Choosing moments to bound the energy of a seven-site cluster with 12 bonds in the attractive Hubbard model

The seven sites have one orbital each, and the 12 bonds are 1–2–…–7, 1–7, 2–5, 2–7, 3–6, 4–7 and 5–7. The Hamiltonian is H = −t Σ hᵢⱼ + U Σ nᵢ↑nᵢ↓, where hᵢⱼ = Σσ (c†ᵢσ cⱼσ + h.c.) hops along a bond. Here t = 1 and U = −2, so energies are in units of t.

E₀ is the lowest energy of this finite lattice model with four electrons. Which of 10 families of constraints raise a lower bound on it most?

Bounds are rounded outwards (lower ones down, upper ones up). Unless stated otherwise, gaps and percentages come from the printed numbers.

The one-electron levels are −3.615, −0.889, −0.284, 0, 0.523, 1.544 and 2.721, so four free electrons close a shell below a gap of 0.605, at a total of −9.01. With the interaction, the best determinant found gives E₀ ≤ −10.3587, and a Lanczos vector of spin 0 over 441 determinants gives E₀ ≤ −10.6259. Their difference, 0.2672, serves as the correlation energy.

A ground state makes the matrix ⟨A†B⟩ positive semidefinite for A, B in any list of operators, and has ⟨A†(Σnᵢ − 4)⟩ = 0, so the least ⟨H⟩ under these conditions is a lower bound. The first list has 1, cᵢσ, nᵢ, nᵢ↑nᵢ↓, cᵢ↑cᵢ↓, the spins Sᵢ and their adjoints. Averaging over spin rotations and the symmetry (4↔6) leaves 123 unknown moments, and the bound is −13.0080, which up to rounding is the free value plus U for two pairs. No state has the optimal moments found. They make site 2 empty, single and double with probabilities p₀ = 0.689, p₁ = 0.000 and p₂ = 0.311, for which Cauchy–Schwarz limits √(⟨h₁₂⟩² + ⟨h₂₃⟩² + ⟨h₂₅⟩² + ⟨h₂₇⟩²) to √(8p₁)(√p₀ + √p₂) = 0.00, yet they have √(1.386² + 0.051² + 0.511² + 1.115²) = 1.85.

At site 3 the equations of motion are
  [c₃↑, H] = −c₂↑ − c₄↑ − c₆↑ − 2n₃↓c₃↑,
  [n₃↓c₃↑, H] = −2n₃↓c₃↑ − (n₃↓c₂↑ − S⁻₃c₂↓ + c†₂↓c₃↑c₃↓) − (n₃↓c₄↑ − S⁻₃c₄↓ + c†₄↓c₃↑c₃↓) − (n₃↓c₆↑ − S⁻₃c₆↓ + c†₆↓c₃↑c₃↓).
They suggest some of these 10 candidates, each taken together with adjoints, spin-rotated images and i ↔ j:
- Hubbard operators: nᵢ↓cᵢ↑ on the 7 sites
- bond hops: c†ᵢσ cⱼσ′ on the 12 bonds
- spin-dressed electrons: Sᶻᵢcⱼ↑ + S⁻ᵢcⱼ↓ on the 12 bonds
- pair-dressed holes: c†ⱼ↓cᵢ↑cᵢ↓ on the 12 bonds
- spin-3/2 operators: S⁺ᵢcⱼ↓ on the 12 bonds
- exchange operators: Sᵢ·Sⱼ on the 12 bonds
- distant spin dressings: Sᶻᵢcₖ↑ + S⁻ᵢcₖ↓ on the 9 pairs i, k two bonds apart
- distant charge dressings: nᵢcₖ↑ on the 9 pairs i, k two bonds apart
- two-site density matrices: ρ ⪰ 0 on the 12 bonds
- three-site density matrices: ρ ⪰ 0 on the 24 connected triples

Each round tries every candidate left. The table gives the share of the remaining gap that it closes, and the best is kept. A row ends when its family is kept. We stop after six rounds. Figures for sets whose bounds aren't printed use unrounded values.

candidate | round 1 | round 2 | round 3 | round 4 | round 5 | round 6
Hubbard operators | 87%
bond hops | 73% | 2% | 59%
spin-dressed electrons | 58% | 29% | 40% | 19% | 30% | 45%
pair-dressed holes | 0% | 21% | 40% | 31%
spin-3/2 operators | 0% | 0% | 11% | 1% | 4% | 3%
exchange operators | 0% | 0% | 0.1% | 6% | 8% | 4%
distant spin dressings | 23% | 37% | 40% | 16% | 35%
distant charge dressings | 0% | 41% | 35% | 8% | 26% | 55%
two-site density matrices | 51% | 6% | 0% | 0% | 0% | 0%
three-site density matrices | 81% | 45%

round | added | moments | largest block | seconds for the kept set | E₀ ≥ | gap/correlation energy
1 | Hubbard operators | 170 | 12 | 0.04 | −10.9258 | 112%
2 | three-site density matrices | 1248 | 12 | 1.7 | −10.7921 | 62%
3 | bond hops | 1328 | 30 | 2.0 | −10.6941 | 26%
4 | pair-dressed holes | 1424 | 30 | 2.4 | −10.6732 | 18%
5 | distant spin dressings | 1656 | 43 | 2.2 | −10.6567 | 12%
6 | distant charge dressings | 1967 | 56 | 5.3 | −10.6399 | 5.2%

The distant charge dressings work together with the Hubbard operators: they raise the bound by under 0.001 in round 1, but by 0.124 in round 2. Once the Hubbard operators are in, the gain from three-site density matrices falls from 1.920 to 0.1337. Leaving one family out of the final set multiplies its gap by 4.9 (Hubbard operators), 3.0 (three-site density matrices), 1.21 (bond hops), 3.0 (pair-dressed holes), 2.5 (distant spin dressings) and 2.2 (distant charge dressings).

Here are some uncertified moments of the optima found, beside the symmetry-averaged trial state's. Spin correlations are left out where the energy needn't fix them yet.

moment | round 1 | round 2 | round 6 | trial state
⟨n₁⟩ | 0.815 | 0.914 | 1.065 | 1.097
⟨n₂⟩ | 0.607 | 0.588 | 0.569 | 0.569
⟨n₃⟩ | 0.533 | 0.550 | 0.434 | 0.408
⟨n₄⟩ | 0.499 | 0.457 | 0.464 | 0.464
⟨n₅⟩ | 0.470 | 0.454 | 0.456 | 0.455
⟨n₁↑n₁↓⟩ | 0.290 | 0.326 | 0.376 | 0.386
⟨n₂↑n₂↓⟩ | 0.182 | 0.153 | 0.134 | 0.131
⟨n₃↑n₃↓⟩ | 0.190 | 0.180 | 0.111 | 0.096
⟨n₄↑n₄↓⟩ | 0.155 | 0.119 | 0.105 | 0.102
⟨n₅↑n₅↓⟩ | 0.108 | 0.092 | 0.083 | 0.080
⟨h₁₂⟩ | 1.131 | 1.153 | 1.247 | 1.272
⟨h₁₇⟩ | 0.832 | 0.891 | 0.898 | 0.902
⟨h₂₃⟩ | 0.300 | 0.252 | 0.152 | 0.137
⟨h₂₅⟩ | 0.501 | 0.511 | 0.483 | 0.478
⟨h₂₇⟩ | 0.894 | 0.934 | 0.958 | 0.965
⟨S₁·S₂⟩ | – | −0.105 | −0.115 | −0.118
⟨S₁·S₇⟩ | – | −0.066 | −0.066 | −0.068
⟨S₂·S₃⟩ | – | −0.004 | −0.001 | −0.0004
⟨S₂·S₅⟩ | – | −0.014 | −0.023 | −0.022

The mean occupations per one-electron orbital, each rounded on its own, are:

level | round 1 | round 2 | round 6 | trial state
−3.615 | 1.985 | 1.984 | 1.970 | 1.970
−0.889 | 1.445 | 1.573 | 1.740 | 1.778
−0.284 | 0.308 | 0.273 | 0.128 | 0.098
0.000 | 0.182 | 0.085 | 0.068 | 0.061
0.523 | 0.069 | 0.055 | 0.051 | 0.050
1.544 | 0.011 | 0.025 | 0.033 | 0.034
2.721 | 0.0004 | 0.006 | 0.009 | 0.009

With the multipliers checked in interval arithmetic, the families kept give −10.6399 ≤ E₀ ≤ −10.6259. For other values of U, here is the bracket with the first list and Hubbard operators, and the share of it that one more family closes.

U | −8 | 1 | 2 | 4 | 8 | 16
E₀ ≤ | −19.053 | −8.465 | −8.054 | −7.488 | −6.864 | −6.333
E₀ ≥ | −19.786 | −8.560 | −8.341 | −8.086 | −7.764 | −7.426
bond hops | 0% | 20% | 21% | 20% | 19% | 20%
spin-dressed electrons | 10% | 69% | 69% | 67% | 62% | 58%
pair-dressed holes | 17% | 27% | 21% | 15% | 12% | 9%
spin-3/2 operators | 0% | 0% | 0% | 0% | 0% | 0%
exchange operators | 0% | 0% | 0% | 0% | 0% | 0%
distant spin dressings | 15% | 68% | 68% | 64% | 56% | 44%
distant charge dressings | 22% | 45% | 39% | 31% | 25% | 19%
two-site density matrices | 4% | 12% | 17% | 18% | 18% | 17%
three-site density matrices | 59% | 55% | 56% | 57% | 56% | 54%